Four pairs in 14 levels with a shell gap, with a separable coupling

A grain has 14 twofold levels at ε₁, …, ε₁₄ = 0, 1, 2, 3, 5, 6, 7, 8, 9, 10, 11, 12, 13, 14. With b_i† creating a pair in level i and n_i = b_i†b_i = 0 or 1, H = Σ 2ε_i n_i − Σ G_ij b_i†b_j, where G_ij = 2·ij/196. Bound the lowest energy E of 8 electrons that are all paired (1,001 states).

Bounds are rounded outwards (lower ones down, upper ones up). Gaps come from the printed numbers.

The best single filling of four levels gives E ≤ 12 − 15/49 ≤ 11.6939. Second-order perturbation theory lowers that by 0.571²/20.2 + 0.531²/18.4 + 0.490²/16.7 + 0.449²/14.9 + … (40 terms) ≈ 0.216, to 11.478, which the bounds below show to be over E. ⟨H⟩ is linear in the positive matrix P_ij = ⟨b_i†b_j⟩ of trace 4, and a single pair's energies are ≥ −0.03, 1.89, 3.73, 5.55, …, so E ≥ 4·(−0.03) = −0.12. Yang's cap of 4·11/14 = 22/7 on P's eigenvalues gives E ≥ (22/7)·(−0.03) + (6/7)·1.89 ≥ 1.52.

Projected BCS gives E ≤ 11.0923 and diagonalization gives E ≤ 11.0818, a gain of 0.6121 on the single filling, and gaps are shares of that. Minimizing ⟨H⟩ under more and more conditions that every state obeys (⪰ 0 marks a Gram matrix) gives lower bounds:
(1) P ⪰ 0, ⟨n_i⟩ ≤ 1 and Σ⟨n_i⟩ = 4 (105 moments, 40 ms): E ≥ 9.0421, gap 333%. This optimum has |P(1,2)| = 1.00, above √((1 − ⟨n₁⟩)(1 − ⟨n₂⟩)) = √((1 − 1.00)(1 − 1.00)), which (2) forbids.
(2) Holes, ⟨b_i b_j†⟩ ⪰ 0 (105 moments, 40 ms): E ≥ 11.0593, gap 3.7%.
(3) Positive density matrices for all 91 sets of two levels (196 moments, 0.3 s): E ≥ 11.0593, no gain to these digits.
(4) ⟨n_i n_j⟩ ⪰ 0 and Σ_j ⟨n_i n_j⟩ = 4⟨n_i⟩ (196 moments, 0.3 s): E ≥ 11.0686, gap 2.2%.
(5) The 28 matrices ⟨m b_i†b_j + (1 − m) b_j b_i†⟩ ⪰ 0, with m = n_k or 1 − n_k and i, j ≠ k (196 moments, 0.4 s): E ≥ 11.0686, no gain to these digits.
(6) Both halves of (5) separately, with Σ_(k≠i,j) ⟨n_k b_i†b_j⟩ = 3 P_ij for i ≠ j (1,288 moments, 2 s): E ≥ 11.0745, gap 1.2%.
At (5), dropping (2) gives 11.0628, (3) gives 11.0593 and (4) gives 11.0593.

Some of the moments at some of these optima (uncertified), beside the trial states':
optimum | (1) | (2) | (4) | (6) | projected BCS | diagonalization
⟨n₁⟩ | 1.00 | 1.00 | 1.00 | 1.00 | 1.00 | 1.00
⟨n₂⟩ | 1.00 | 0.99 | 0.99 | 0.99 | 0.99 | 0.99
⟨n₃⟩ | 1.00 | 0.96 | 0.97 | 0.97 | 0.97 | 0.97
⟨n₄⟩ | 0.64 | 0.88 | 0.89 | 0.89 | 0.90 | 0.89
⟨n₅⟩ | 0.06 | 0.03 | 0.03 | 0.03 | 0.03 | 0.03
⟨n₆⟩ | 0.05 | 0.02 | 0.02 | 0.02 | 0.02 | 0.02
⟨n₇⟩ | 0.04 | 0.02 | 0.02 | 0.02 | 0.02 | 0.02
⟨n₈⟩ | 0.04 | 0.02 | 0.02 | 0.01 | 0.01 | 0.01
⟨n₁₄⟩ | 0.03 | 0.01 | 0.01 | 0.01 | 0.01 | 0.01
P(4,1) | 0.80 | 0.01 | 0.01 | 0.01 | 0.01 | 0.01
P(4,3) | 0.80 | 0.06 | 0.05 | 0.06 | 0.05 | 0.05
P(4,5) | 0.20 | 0.15 | 0.15 | 0.15 | 0.13 | 0.14
P(4,6) | 0.18 | 0.12 | 0.13 | 0.12 | 0.11 | 0.12
P(4,14) | 0.13 | 0.08 | 0.08 | 0.08 | 0.08 | 0.08
P's top eigenvalue | 4.00 | 1.17 | 1.15 | 1.15 | 1.14 | 1.14

In all, E is 11.0745 to 11.0818, with the lower bound from step (6), whose own certificate isn't printed. Other sectors are bounded by separate runs of step (6) and of the trial states. A single electron added to level 5 blocks it and brings ε = 5, for an energy of 16.2001 to 16.2039, while 4 pairs have 11.0745 to 11.0818 and 5 have 19.3652 to 19.4235. The first minus the mean of the other two, an odd–even difference, is 0.9474 to 0.9841, so an unpaired electron in this level costs energy.